Lehmann's bounds on two ¹Ag levels of He₂H₂⁴⁺ (R × 3R/2 rectangle, R = 1.5 bohr)

Two electrons move in the continuum around fixed nuclei: He(1), H(1), He(2) and H(2) go round a rectangle, whose side He(1)–H(1) is R and whose side H(1)–He(2) is 3R/2, where R = 1.5. In atomic units Ĥ = h₁ + h₂ + 1/r₁₂, with h = −∇²/2 − 2/r_He(1) − 1/r_H(1) − 2/r_He(2) − 1/r_H(2). Energies omit the nuclear repulsion, 2·2/1.5 + 2·2/2.25 + 1/2.7042 + 4/2.7042 ≈ 6.293. The point group is C2h, with He(1) at (1.35, 0, 0), H(1) at (0.52, 1.25, 0), He(2) at (−1.35, 0, 0) and H(2) at (−0.52, −1.25, 0). In the sector ¹Ag (totally symmetric), the levels are E₀ ≤ E₁ ≤ …, with each multiplet counted once. Enclose the lowest few together.

Energy bounds are rounded outwards (lower ones and ρ down, upper ones up), and certified gaps are rounded up. The height above E₀ and its percentage come from the printed bounds.

The states of h below −0.89 are counted by the eigenvalues above 1 of its Birman–Schwinger kernel. Expanding that in 2024 Sturmians, with a bound on the rest, shows that eigenvalue number 28 is at most 0.983, so there are only 27: 9×ag + 9×bu + 5×au + 4×bg. Gaussian orbitals |i⟩ approximate those, and 3×bu + 3×ag + 2×bg more allow for correlation. Bounds on their residuals prove h ≥ Σ eᵢ|i⟩⟨i| − 0.89(1 − P), where P projects on all 35. These are the main ones used below, with their radius about the centre of charge, their mean inverse distance from each kind of centre (which shows where they sit) and their e:

orbital | √⟨r²⟩ | ⟨1/r_He(1)⟩ | ⟨1/r_H(1)⟩ | e
1ag | 1.41 | 1.10 | 0.64 | −4.026
1bu | 1.53 | 1.23 | 0.59 | −3.810
2bu | 1.70 | 0.57 | 0.85 | −2.675
2ag | 1.64 | 0.80 | 0.75 | −2.562
3ag | 2.1 | 0.56 | 0.62 | −2.000
4ag | 2.5 | 0.48 | 0.44 | −1.801
5ag | 2.5 | 0.43 | 0.46 | −1.559

Without repulsion a configuration has its bare energy, the sum of its e. A state with an electron outside P is only known to lie above −4.026 − 0.89 = −4.916, a ceiling on every bound from these orbitals. Bazley's projection restores part of the repulsion: by Cauchy–Schwarz, 1/r₁₂ is at least the operator that is (Q r₁₂ Q)⁻¹ on a set Q of configurations and 0 elsewhere, so that replacement lowers every level.

Alone in Q, a configuration is lifted by 1/⟨r₁₂⟩, which is less than its true ⟨1/r₁₂⟩, while the others stay at their bare energies. The lowest few are:

sector | configuration | bare | ⟨r₁₂⟩ | bare + 1/⟨r₁₂⟩ | ⟨1/r₁₂⟩
¹Ag | (1ag)² | −4.026 − 4.026 = −8.052 | 1.792 | −7.49 | 0.800
¹Ag | (1bu)² | −3.810 − 3.810 = −7.620 | 1.896 | −7.09 | 0.853
¹Ag | 1ag 2ag | −4.026 − 2.562 = −6.588 | 1.923 | −6.07 | 0.772
¹Ag | 1bu 2bu | −3.810 − 2.675 = −6.485 | 2.122 | −6.01 | 0.597
¹Ag | 1ag 3ag | −4.026 − 2.000 = −6.026 | 2.283 | −5.59 | 0.610
¹Ag | 1ag 4ag | −4.026 − 1.801 = −5.827 | 2.681 | −5.45 | 0.497
¹Ag | 1ag 5ag | −4.026 − 1.559 = −5.585 | 2.707 | −5.22 | 0.447

That projection supplies a ρ ≤ Eₙ. Take the lowest n Ritz functions ψ of K correlated Gaussians, with upper bounds λ and residuals r = (Ĥ − λ)ψ. If their matrix of (Ĥ − x)(Ĥ − ρ) has k negative eigenvalues, then at least k levels lie between x and ρ, so Eₙ₋ₖ > x. That is Lehmann's bound. Even with half its kinetic energy, h is certified to stay above −6.9. So with T the electrons' kinetic energy and any s > 0, Ĥ + c ≥ (T + s)/2 for c = 13.8 + s/2. Dividing the product by Ĥ + c gives a weighted bound, in which (ρ + c)μ takes the place of ‖r‖² when x is near λ, for a certified μ ≥ 2⟨r|(T + s)⁻¹|r⟩. For comparison, "one by one" estimates the gap from applying that to single functions from the top down, each taking as its ρ the better of the result for the level above and Bazley's bound on it.

¹Ag has 12·13/2 (ag⊗ag) + 12·13/2 (bu⊗bu) + 5·6/2 (au⊗au) + 6·7/2 (bg⊗bg) = 192 configurations. With Q made from the lowest orbitals:

orbitals | size of Q | E₀ ≥ | E₁ ≥ | E₂ ≥
1 | 1 | −7.620 | −7.494 | −6.588
2 | 2 | −7.515 | −6.874 | −6.588
3 | 4 | −7.513 | −6.871 | −6.588
4 | 6 | −7.511 | −6.847 | −6.081
6 | 10 | −7.504 | −6.841 | −6.078
9 | 18 | −7.500 | −6.825 | −6.075
13 | 34 | −7.499 | −6.822 | −6.067
27 | 115 | −7.496 | −6.811 | −6.063
31 | 157 | −7.492 | −6.797 | −6.055
35 | 192 | −7.491 | −6.776 | −6.053

Take n = 2, ρ = −6.053, s = 2 and c = 14.8. In brackets is each Ritz value's gap to its weighted lower bound, with both rounded outwards:

K | λ₀ | λ₁ | seconds
8 | −7.434 (0.509) | −6.651 (1.190) | 0.6
16 | −7.462 (0.151) | −6.690 (0.367) | 1.2
32 | −7.472 (0.034) | −6.700 (0.100) | 2.7
64 | −7.4737 (0.0066) | −6.702 (0.019) | 8.2
128 | −7.47411 (0.00070) | −6.7034 (0.0024) | 27
256 | −7.474147 (0.000090) | −6.70348 (0.00031) | 110

At K = 256, the certified gaps compare with the estimates from the matrix's diagonal alone:

level | ‖r‖²/(ρ − λ) | unweighted gap | μ(ρ + c)/(ρ − λ) | weighted gap | one by one
E₀ | 0.179/1.421147 ≈ 0.13 | 0.13 | 1.45×10⁻⁵·8.747/1.421147 ≈ 8.9×10⁻⁵ | 0.000090 | 0.00015
E₁ | 0.176/0.65048 ≈ 0.27 | 0.27 | 2.24×10⁻⁵·8.747/0.65048 ≈ 0.00030 | 0.00031 | 0.00030

level | leading configurations (uncertified) | best enclosure | height above E₀
E₀ | (1ag)² 76%, (1bu)² 23% | [−7.474237, −7.474147] | —
E₁ | (1bu)² 68%, (1ag)² 21% | [−6.70379, −6.70348] | [0.770357, 0.770757] (±0.026%)